Ground-state bootstrap of a chain of double wells

On the whole of ℝ³, with ħ = 1, H = 0.5p_x² + 0.5p_y² + p_z² + V and
  V = −2(x² + y² + z²) + (x⁴ + y⁴ + z⁴) + [(x − y)² + (y − z)²].
Bound the ground energy E₀ on both sides.

Bounds, including derived ones, are rounded outwards (lower ones down, upper ones up). Widths, growth factors and percentages come from the printed numbers, and keep two significant digits.

Expanded, V = x⁴ + y⁴ + z⁴ − x² − 2xy − 2yz − z². The ground state is invariant under (x, y, z) → (−x, −y, −z). The partial derivatives of V are
  V_x = 4x³ − 2x − 2y
  V_y = 4y³ − 2x − 2z
  V_z = 4z³ − 2y − 2z
Stationarity, ⟨[H, O]⟩ = 0, gives
  O = xp_x: ⟨p_x²⟩ = 4⟨x⁴⟩ − 2⟨x²⟩ − 2⟨xy⟩
  O = yp_y: ⟨p_y²⟩ = 4⟨y⁴⟩ − 2⟨xy⟩ − 2⟨yz⟩
  O = zp_z: ⟨p_z²⟩ = 2⟨z⁴⟩ − ⟨yz⟩ − ⟨z²⟩
  O = xp_y − yp_x: −4⟨x³y⟩ + 4⟨xy³⟩ − 2⟨x²⟩ + 2⟨xy⟩ − 2⟨xz⟩ + 2⟨y²⟩ = 0
  O = 2xp_z − zp_x: −4⟨x³z⟩ + 8⟨xz³⟩ − 4⟨xy⟩ − 2⟨xz⟩ + 2⟨yz⟩ = 0
So E₀ = ⟨ε⟩, with ε = 3x⁴ + 3y⁴ + 3z⁴ − 2x² − 4xy − 4yz − 2z².

Every state has ⟨O†O⟩ ≥ 0, and the ground state also has ⟨O†[H, O]⟩ ≥ 0, as O cannot lower its energy. For O = ∂_x + W, with a polynomial W, these are ⟨P⟩ ≥ 0 and ⟨N⟩ ≥ 0, where
  P = xV_x + W² − W_x, N = ½V_xx − 2WV_x + 0.5W_x² + 0.5W_y² + W_z², and likewise in the other variables, with their own ⟨p²⟩ from above as the first term of P.

From below:
  O = ∂_x + 1.2x − 0.8y − 0.2z: P₁ = 4x⁴ − 0.56x² − 3.92xy − 0.48xz + 0.64y² + 0.32yz + 0.04z² − 1.2
  O = ∂_y − 0.8x + 1.6y − 0.6z: P₂ = 4y⁴ + 0.64x² − 4.56xy + 0.96xz + 2.56y² − 3.92yz + 0.36z² − 1.6
  O = ∂_z − 0.2x − 0.6y + z: P₃ = 2z⁴ + 0.04x² + 0.24xy − 0.4xz + 0.36y² − 2.2yz − 1
  ε − 0.5P₁ − 0.5P₂ − P₃ = x⁴ + y⁴ + z⁴ − 2.08x² + 0.16xz − 1.96y² − 2.2z² + 2.4
This equals −1.1 + Σ vᵀGv, where the positive pivots of G's Gaussian elimination show that it is a sum of squares:
  v = (z², y², x², 1), G = [1, 0, 0, −1.14; 0, 1, 0, −0.98; 0, 0, 1, −1.085; −1.14, −0.98, −1.085, 3.5], pivots ≈ 1.0, 1.0, 1.0, 0.063
  v = (z, x), G = [0.08, 0.08; 0.08, 0.09], pivots ≈ 0.080, 0.010
Hence E₀ ≥ −1.1.

From above:
  O = ∂_x + 2.6x − 0.3y − 0.1z: N₄ = −20.8x⁴ + 2.4x³y + 0.8x³z + 16.4x² + 9.2xy − 0.4xz − 1.2y² − 0.4yz + 2.435
  O = ∂_y − 0.3x + 2.5y − 0.2z: N₅ = 2.4xy³ − 20y⁴ + 1.6y³z − 1.2x² + 10xy − 2xz + 6y² + 10yz − 0.8z² + 3.21
  O = ∂_z − 0.1x − 0.2y + 2.1z: N₆ = 0.8xz³ + 1.6yz³ − 16.8z⁴ − 0.4xy − 0.4xz − 0.8y² + 7.6yz + 14.4z² + 3.435
  −ε − 0.17N₄ − 0.2N₅ − 0.21N₆ = 0.536x⁴ − 0.408x³y − 0.136x³z − 0.48xy³ − 0.168xz³ + y⁴ − 0.32y³z − 0.336yz³ + 0.528z⁴ − 0.548x² + 0.52xy + 0.552xz − 0.828y² + 0.472yz − 0.864z² − 1.7773
This equals −2.75 + vᵀGv:
  v = (z², yz, y², xz, xy, x², 1), G = [0.528, −0.168, −0.07, −0.084, −0.02, −0.07, −0.432; −0.168, 0.14, −0.16, 0.02, 0.13, −0.027, 0.236; −0.07, −0.16, 1, −0.13, −0.24, −0.11, −0.414; −0.084, 0.02, −0.13, 0.14, 0.027, −0.068, 0.276; −0.02, 0.13, −0.24, 0.027, 0.22, −0.204, 0.26; −0.07, −0.027, −0.11, −0.068, −0.204, 0.536, −0.274; −0.432, 0.236, −0.414, 0.276, 0.26, −0.274, 0.9727], pivots ≈ 0.53, 0.087, 0.61, 0.086, 0.025, 0.0067, 0.043
Hence E₀ ≤ 2.75.

Give weight 1 to x, y and z and weight 2 to each momentum. Both conditions, for all O up to a total weight, and stationarity, for products of two such O, form a semidefinite program in the moments. Its least and greatest ⟨H⟩ bound E₀, and its duals are checked exactly. The width between the bounds is relative to the zero-point energy, E₀ − min V ≈ 4.29.

constraints | free moments | lower | upper | width | seconds
⟨V⟩ with position moments only | 21 | −3.0001 | none | — | 0.02
weight 2, without ⟨O†[H, O]⟩ ≥ 0 | 18 | −0.75 | none | — | 0.03
weight 2 (13 operators) | 18 | −0.75 | 2.61 | 0.78 | 0.05
weight 3 (32 operators) | 52 | 1.231 | 1.70 | 0.11 | 0.2
weight 4 (71 operators) | 109 | 1.2889 | 1.378 | 0.021 | 3
weight 5 (140 operators) | 225 | 1.290187 | 1.29103 | 2.0×10⁻⁴ | 36

Trial states give E₀ ≤ 1.61 (Hartree product) and E₀ ≤ 1.290201 (24 oscillator states a variable). The bootstrap's upper bound passes the first at weight 4.

With constraints left out at weight 4, each bound's distance from the opposite end of the best interval, [1.290187, 1.290201], grows by the factor in brackets:

restriction | lower | upper
no product of two momenta | 1.2832 (×5.4) | 1.40 (×1.3)
⟨O†O⟩ only without momenta | 0.62 (×520) | 1.76 (×5.4)
⟨O†[H, O]⟩ ≥ 0 only to weight 3, stationarity kept | 1.231 (×46) | 1.70 (×4.7)
⟨O†O⟩ only to weight 3 | 1.253 (×29) | 1.53 (×2.7)
no O of weight 4 acts on x | 1.266 (×19) | 1.49 (×2.3)

The same constraints bound other means. The further columns are uncertified.

mean of | certified at weight 4 | a loose optimum at weight 2, without ⟨O†[H, O]⟩ ≥ 0 | Hartree product state
x² | [0.498, 0.562] | 1.01 | 0.54
y² | [0.448, 0.511] | 0.97 | 0.48
z² | [0.539, 0.572] | 1.07 | 0.55
xy | [0.246, 0.323] | 0.75 | 0.25
yz | [0.223, 0.279] | 0.72 | 0.19
xz | [0.154, 0.222] | 0.63 | 0.19
x⁴ | [0.57, 0.68] | 1.03 | 0.64
p_x² | [0.79, 0.94] | 0.59 | 0.95

The variance of y is at least 0.448, so the dipole sum rule makes its polarizability at least 4 × 0.448² ≥ 0.802. A Gaussian with variances 0.27, 0.23 and 0.38, centred at (−0.43, −0.42, −0.3), gives E₀ ≤ 1.759, above the best upper bound by 11% of the zero-point energy. The harmonic approximation min V + ½Σω, with min V ≈ −3 and ω ≈ 2.92, 3.54, 4.58, gives 2.52, which is provably too high.